Casimir inequalities for the spin-½ Heisenberg chain of linked squares

Each cell n ∈ ℤ has spins aₙ, bₙ, cₙ and dₙ of length ½ (ħ = 1), and

H = Σₙ [aₙ·bₙ + aₙ·cₙ + bₙ·dₙ + cₙ·dₙ + 2 dₙ·aₙ₊₁].

Bound the ground-state energy per cell, e, in exact rationals by adding angular momenta.

Bounds and percentage ranges are rounded outwards (lower ends down, upper ends up), but a fraction's decimal after ≈ is rounded to the nearest. The gap and percentages come from the printed bounds.

Averaged over n, let x = ⟨aₙ·bₙ + aₙ·cₙ + bₙ·dₙ + cₙ·dₙ⟩/4 and y = ⟨dₙ·aₙ₊₁⟩, so that e = 4x + 2y. A block here is two groups of spins, with one coupling inside each and one between them. The pairs in a group of total length A add up to [A(A + 1) − Σs(s + 1)]/2, and groups of lengths A ≥ B have a scalar product in [−B(A + 1), AB]. A block's lowest level, averaged over its images under the lattice's symmetries, is a linear inequality on the means, and a linear program combines these.

Single bonds give x ≥ −3/4 and y ≥ −3/4, so e ≥ −3 − 3/2 = −9/2 = −4.5.

Blocks of three spins:
- a₁·(b₁ + c₁) ≥ −½×(1 + 1), so x ≥ −1/2 (the last optimum had −3/4).
- d₁·(c₁ + a₂) ≥ −½×(1 + 1), so x + y ≥ −1 (was −3/2).
Then e = 2x + 2(x + y) ≥ −1 − 2 = −3. An optimal point is x = −1/2, y = −1/2.

Blocks of four spins:
- d₁·(b₁ + c₁ + a₂) ≥ −½×(3/2 + 1), so 2x + y ≥ −5/4 (was −3/2).
Then e = 2(2x + y) ≥ −5/2 = −2.5. An optimal point is x = −1/4, y = −3/4. Such blocks of five or six gain nothing in x and y alone.

All two-group blocks of up to six among seven consecutive spins (ordered a₁, b₁, c₁, d₁, a₂, …), with 11 unknowns, stay at −5/2.

From above, take products of blocks in which two groups at full length are coupled to their least total spin. The projection theorem gives the moments, and a bond between blocks has their product. Periods of 1 and 2 cells were searched.
- Single spins, repeated every two cells: point a₁, d₁, b₂, c₂ up and b₁, c₁, a₂, d₂ down. Then x = −1/4 and y = −1/4, so e ≤ −3/2 = −1.5.
- Pairs: nothing lower was found.
- Up to five spins, repeated every two cells: couple d₁ + b₂ + c₂ (spin 3/2) with a₂ to total spin 1, pointing down, so that, for example, ⟨d₁·a₂⟩ = −5/12, ⟨dᶻ₁⟩ = −5/12 and ⟨aᶻ₂⟩ = 1/4; likewise d₂ + b₃ + c₃ with a₃, pointing up. Then x = (−4×5/12 − 4×25/144)/8 = −85/288 and y = −5/12, so e ≤ −145/72 ≈ −2.0139.

Numerically, weighted clusters of 13 spins certify e ≥ −2.4013 (0.5 s for the best cluster tried), and a matrix-product state of bond dimension 32 certifies e ≤ −2.3916 (0.7 s). The gap between the rational bounds −5/2 and −145/72 is 0.486, about 20% of |e| ≈ 2.3916. By the numerical bounds, the rational lower bound's own error is 20 to 23% of that gap.

The matrix-product state has x = −0.393 and y = −0.409 (uncertified).

With coupling J on the y bonds, e = 4x + Jy. The inequalities above give:

J | optimal x, y | e ≥
0 to 2 | −1/2, −1/4 | −2 − (1/4)J
2 to 4 | −1/4, −3/4 | −1 − (3/4)J